Two unequal rooms joined by three doors

The hard box 0 < x < 23, 0 < y < 10 has a thin hard wall at x = 13, open for 0 < y < 2, 4 < y < 6 and 7 < y < 10. Bound the lowest levels of the continuum −∇².

Bounds, including those on the lowest level's shift, are rounded outwards (lower ones down, upper ones up). Gaps, percentages and the shift come from the printed numbers.

Without the wall, the first levels are 629π²/52900 = 0.1174 and 929π²/52900 = 0.1733. With the doors shut, the first is 269π²/16900 = 0.157096. At energy E, the mode sin qy with q = mπ/10 has κ = √(q² − E), and with unit value at the wall and zero at both ends, its slope drops there by D = κ(coth 13κ + coth 10κ).

Weinstein's method lowers the levels by relaxing ψ = 0 on the wall to the single condition ∫gψ dy = 0. Take g = 5 on (2, 2.25), 4 on (2.25, 3.75), 12 on (3.75, 4), 12 on (6, 6.25), 5 on (6.25, 6.75) and 10 on (6.75, 7), so that G = ∫g sin qy dy = [5 cos(2q) − cos(9q/4) + 8 cos(15q/4) − 12 cos(4q) + 12 cos(6q) − 7 cos(25q/4) + 5 cos(27q/4) − 10 cos(7q)]/q. At E = 0.154:

m | κ | D | G | G²/D ≤
1 | 0.235168i | −3.0125 | 15.5140 | −79.89
2 | 0.4907 | 0.9815 | 2.3901 | 5.83
3 | 0.8569 | 1.714 | 0.010 | 0.01
4 | 1.194 | 2.388 | 1.637 | 1.13
5 | 1.521 | 3.042 | −10.2695 | 34.67
6 | 1.8437 | 3.687 | −3.202 | 2.79
7 | 2.164 | 4.328 | 8.258 | 15.76
8 | 2.4824 | 4.965 | −1.949 | 0.77
9 | 2.800 | 5.600 | −3.934 | 2.77
10 | 3.117 | 6.234 | 3.649 | 2.14

The later terms add at most 13.01, for a total of at most −1.01. A negative total means that the constraint removes the one level below E, so λ₁ ≥ 0.154. From above, let ψ solve −∇²ψ = Eψ in each room. Across the doors it is piecewise linear, with 0 at the ends and 1 at 1, 1 at 1.5, 3 at 4.5, 3 at 5, 3 at 5.5, 2 at 7.5 and 2 at 8.5. Its transform is F = [sin(q) + 2 sin(3q/2) − 2 sin(2q) − 6 sin(4q) + 6 sin(9q/2) + 6 sin(11q/2) − 6 sin(6q) − 4 sin(7q) + 4 sin(15q/2) + 4/3 sin(17q/2)]/q². At E = 0.155:

m | κ | D | F | F²D ≤
1 | 0.2372845i | −4.411 | 6.877 | −208.6
2 | 0.48968 | 0.9794 | −2.459 | 6.0
3 | 0.8563 | 1.713 | 0.172 | 0.1
4 | 1.1934 | 2.387 | −1.230 | 3.7
5 | 1.52066 | 3.0413 | 5.2743 | 84.7
6 | 1.8434 | 3.687 | 1.121 | 4.7
7 | 2.1636 | 4.327 | −2.973 | 38.3
8 | 2.482 | 4.964 | 0.934 | 4.4
9 | 2.800 | 5.600 | 1.426 | 11.4
10 | 3.117 | 6.234 | −0.473 | 1.4

The later terms add at most 27.7, for a total of at most −26.2. This has the sign of ∫|∇ψ|² − Eψ², so λ₁ ≤ 0.155. With several functions of each kind the sums become matrices, whose negative eigenvalues count the levels. The first row below starts afresh, with a constant g on each piece of wall and a single hat function in each door, and later rows subdivide these, most finely near the wall's tips.

functions g, ψ | λ₁ | λ₂ | λ₃ | λ₄ | λ₁'s gap/shift | time
2, 3 | 0.1535 to 0.1553 | 0.1910 to 0.1938 | 0.3189 to 0.3251 | 0.4476 to 0.4508 | 63% | 0.2 s
10, 11 | 0.15407 to 0.15446 | 0.1917 to 0.1924 | 0.3206 to 0.3221 | 0.4485 to 0.4493 | 14% | 0.2 s
18, 22 | 0.15420 to 0.15431 | 0.1919 to 0.1922 | 0.3211 to 0.3215 | 0.4488 to 0.4490 | 3.9% | 0.3 s
38, 47 | 0.1542459 to 0.1542549 | 0.1920 to 0.1921 | 0.3212 to 0.3213 | 0.4488 to 0.4489 | 0.32% | 0.7 s

The shift of λ₁ from the shut room is 0.002841 to 0.002851, and the table divides by the first. That is 7.2% of what removing the wall would give, with 70% of it open.